Temple's inequality for an exponential well

(a) A particle in three dimensions has H = −∇² + V with V = −20e^(−r) (ħ²/2m = 1). E₀ is its lowest energy. Enclose E₀ from the mean and variance of H in simple states, with a proved bound on the next level.
(b) As in (a), with V = −36e^(−r).
(c) As in (a), with V = −60e^(−r).

Bounds are rounded outwards (lower ones down, upper ones up), ρ is rounded down, and energy variances are rounded up. Gaps and percentages come from the rounded numbers as printed.

(a) The ground state has no node, so work among s states. On u = rψ, with u(0) = 0, H acts as −u″ + Vu. Put z = 1 − e^(−r) ∈ (0, 1), so that z′ = 1 − z and V = 20z − 20.

Let E₁ be the bottom of the rest of the spectrum in this sector. The Hulthén potential V₀ = −9/z has levels eₙ = −(9 + (n + 1)²)²/(2n + 2)² while (n + 1)² < 9, and a continuum from −9. Since
  z(V − V₀ − 34/5) = 9 − 134z/5 + 20z² = 20(z − 67/100)² + 11/500 ≥ 0
min–max gives E₁ ≥ −169/16 + 34/5 = −301/80.

If E₁ ≥ ρ, then (H − E₀)(H − ρ) ≥ 0, so a state of mean energy η < ρ and variance σ² gives Temple's bounds η − σ²/(ρ − η) ≤ E₀ ≤ η. Take ρ = −19/5.

For u = φ = z e^(−r), (H + 24)u = (3/z + 20z)φ. Averaging over the normalized φ², ⟨zⁿ⁺¹⟩/⟨zⁿ⟩ = (n + 3)/(n + 5), so ⟨1/z²⟩ = 6, ⟨1/z⟩ = 2, ⟨z⟩ = 3/5 and ⟨z²⟩ = 2/5. Then
  (u, (H + 24)u) = ⟨3/z + 20z⟩ = 6 + 12 = 18
  ‖(H + 24)u‖² = ⟨9/z² + 120 + 400z²⟩ = 54 + 120 + 160 = 334
so η = −24 + 18 = −6 and σ² = 334 − 18² = 10. Thus E₀ ≥ −6 − 10/(−19/5 + 6) = −116/11 > −10.546.

For u = (1 + 3z)φ with φ = z e^(−2r), (H + 7)u = (−1/z + 20 − 67z + 60z²)φ. Averaging over the normalized φ², ⟨zⁿ⁺¹⟩/⟨zⁿ⟩ = (n + 3)/(n + 7), so ⟨1/z²⟩ = 15, ⟨1/z⟩ = 3, ⟨z⟩ = 3/7, ⟨z²⟩ = 3/14, ⟨z³⟩ = 5/42 and ⟨z⁴⟩ = 1/14. Then
  ‖u‖² = ⟨1 + 6z + 9z²⟩ = 1 + 18/7 + 27/14 = 11/2
  (u, (H + 7)u) = ⟨−1/z + 17 − 7z − 141z² + 180z³⟩ = −3 + 17 − 3 − 423/14 + 150/7 = 31/14
  ‖(H + 7)u‖² = ⟨1/z² − 40/z + 534 − 2800z + 6889z² − 8040z³ + 3600z⁴⟩ = 15 − 120 + 534 − 1200 + 20667/14 − 6700/7 + 1800/7 = 73/14
so η = −7 + (31/14)/(11/2) = −508/77 and σ² = (73/14)/(11/2) − (31/77)² = 4660/5929. Thus E₀ ≥ −508/77 − (4660/5929)/(−19/5 + 508/77) = −7408/1077 > −6.879.

So −6.879 ≤ E₀ ≤ −6.597, a gap of 4.3% of the binding energy. Numerically (uncertified) E₀ ≈ −6.6241. On the same scale the lower bounds −10.546 and −6.879 miss it by 59% and 3.8%, and the upper bounds −6.000 and −6.597 by 9.4% and 0.41%. With the numerical E₁ ≈ −1.426 for ρ, the last state would give about −6.7494 (uncertified).

(b) Put z = 1 − e^(−r) ∈ (0, 1), so that z′ = 1 − z and V = 36z − 36.

The Hulthén potential V₀ = −11/z has levels eₙ = −(11 + (n + 1)²)²/(2n + 2)² while (n + 1)² < 11, and a continuum from −11. Since
  z(V − V₀ − 15/4) = 11 − 159z/4 + 36z² = 36(z − 53/96)² + 7/256 ≥ 0
min–max gives E₁ ≥ −225/16 + 15/4 = −165/16.

Take ρ = −165/16.

For u = φ = z e^(−3r/2), (H + 169/4)u = (4/z + 36z)φ. Averaging over the normalized φ², ⟨zⁿ⁺¹⟩/⟨zⁿ⟩ = (n + 3)/(n + 6), so ⟨1/z²⟩ = 10, ⟨1/z⟩ = 5/2, ⟨z⟩ = 1/2 and ⟨z²⟩ = 2/7. Then
  (u, (H + 169/4)u) = ⟨4/z + 36z⟩ = 10 + 18 = 28
  ‖(H + 169/4)u‖² = ⟨16/z² + 288 + 1296z²⟩ = 160 + 288 + 2592/7 = 5728/7
so η = −169/4 + 28 = −57/4 and σ² = 5728/7 − 28² = 240/7. Thus E₀ ≥ −57/4 − (240/7)/(−165/16 + 57/4) = −13499/588 > −22.96.

For u = (1 + 4z)φ with φ = z e^(−5r/2), (H + 15)u = (−2/z + 123/4 − 129z + 144z²)φ. Averaging over the normalized φ², ⟨zⁿ⁺¹⟩/⟨zⁿ⟩ = (n + 3)/(n + 8), so ⟨1/z²⟩ = 21, ⟨1/z⟩ = 7/2, ⟨z⟩ = 3/8, ⟨z²⟩ = 1/6, ⟨z³⟩ = 1/12 and ⟨z⁴⟩ = 1/22. Then
  ‖u‖² = ⟨1 + 8z + 16z²⟩ = 1 + 3 + 8/3 = 20/3
  (u, (H + 15)u) = ⟨−2/z + 91/4 − 6z − 372z² + 576z³⟩ = −7 + 91/4 − 9/4 − 62 + 48 = −1/2
  ‖(H + 15)u‖² = ⟨4/z² − 123/z + 23385/16 − 17019z/2 + 25497z² − 37152z³ + 20736z⁴⟩ = 84 − 861/2 + 23385/16 − 51057/16 + 8499/2 − 3096 + 10368/11 = 441/22
so η = −15 + (−1/2)/(20/3) = −603/40 and σ² = (441/22)/(20/3) − (3/40)² < 3.01. Thus E₀ ≥ −603/40 − 3.01/(−165/16 + 603/40) = −47875/3048 > −15.71.

So −15.71 ≤ E₀ ≤ −15.07, a gap of 4.2% of the binding energy. Numerically (uncertified) E₀ ≈ −15.216. On the same scale the lower bounds −22.96 and −15.71 miss it by 51% and 3.2%, and the upper bounds −14.25 and −15.07 by 6.3% and 0.96%. With the numerical E₁ ≈ −5.599 for ρ, the last state would give about −15.393 (uncertified).

(c) Put z = 1 − e^(−r) ∈ (0, 1), so that z′ = 1 − z and V = 60z − 60.

The Hulthén potential V₀ = −13/z has levels eₙ = −(13 + (n + 1)²)²/(2n + 2)² while (n + 1)² < 13, and a continuum from −13. Since
  z(V − V₀ + 25/6) = 13 − 335z/6 + 60z² = 60(z − 67/144)² + 19/1728 ≥ 0
min–max gives E₁ ≥ −289/16 − 25/6 = −1067/48.

Take ρ = −67/3.

For u = φ = z e^(−2r), (H + 69)u = (5/z + 60z)φ. Averaging over the normalized φ², ⟨zⁿ⁺¹⟩/⟨zⁿ⟩ = (n + 3)/(n + 7), so ⟨1/z²⟩ = 15, ⟨1/z⟩ = 3, ⟨z⟩ = 3/7 and ⟨z²⟩ = 3/14. Then
  (u, (H + 69)u) = ⟨5/z + 60z⟩ = 15 + 180/7 = 285/7
  ‖(H + 69)u‖² = ⟨25/z² + 600 + 3600z²⟩ = 375 + 600 + 5400/7 = 12225/7
so η = −69 + 285/7 = −198/7 and σ² = 12225/7 − (285/7)² = 4350/49. Thus E₀ ≥ −198/7 − (4350/49)/(−67/3 + 198/7) = −216/5 = −43.2.

For u = (1 + 4z)φ with φ = z e^(−3r), (H + 29)u = (−1/z + 25 − 164z + 240z²)φ. Averaging over the normalized φ², ⟨zⁿ⁺¹⟩/⟨zⁿ⟩ = (n + 3)/(n + 9), so ⟨1/z²⟩ = 28, ⟨1/z⟩ = 4, ⟨z⟩ = 1/3, ⟨z²⟩ = 2/15, ⟨z³⟩ = 2/33 and ⟨z⁴⟩ = 1/33. Then
  ‖u‖² = ⟨1 + 8z + 16z²⟩ = 1 + 8/3 + 32/15 = 29/5
  (u, (H + 29)u) = ⟨−1/z + 21 − 64z − 416z² + 960z³⟩ = −4 + 21 − 64/3 − 832/15 + 640/11 = −89/55
  ‖(H + 29)u‖² = ⟨1/z² − 50/z + 953 − 8680z + 38896z² − 78720z³ + 57600z⁴⟩ = 28 − 200 + 953 − 8680/3 + 77792/15 − 52480/11 + 19200/11 = 2659/55
so η = −29 + (−89/55)/(29/5) = −9340/319 and σ² = (2659/55)/(29/5) − (89/319)² < 8.26. Thus E₀ ≥ −9340/319 − 8.26/(−67/3 + 9340/319) > −30.47.

So −30.47 ≤ E₀ ≤ −29.27, a gap of 4.0% of the binding energy. Numerically (uncertified) E₀ ≈ −29.767. On the same scale the lower bounds −43.20 and −30.47 miss it by 45% and 2.4%, and the upper bounds −28.28 and −29.27 by 5.0% and 1.7%. With the numerical E₁ ≈ −14.25 for ρ, the last state would give about −29.829 (uncertified).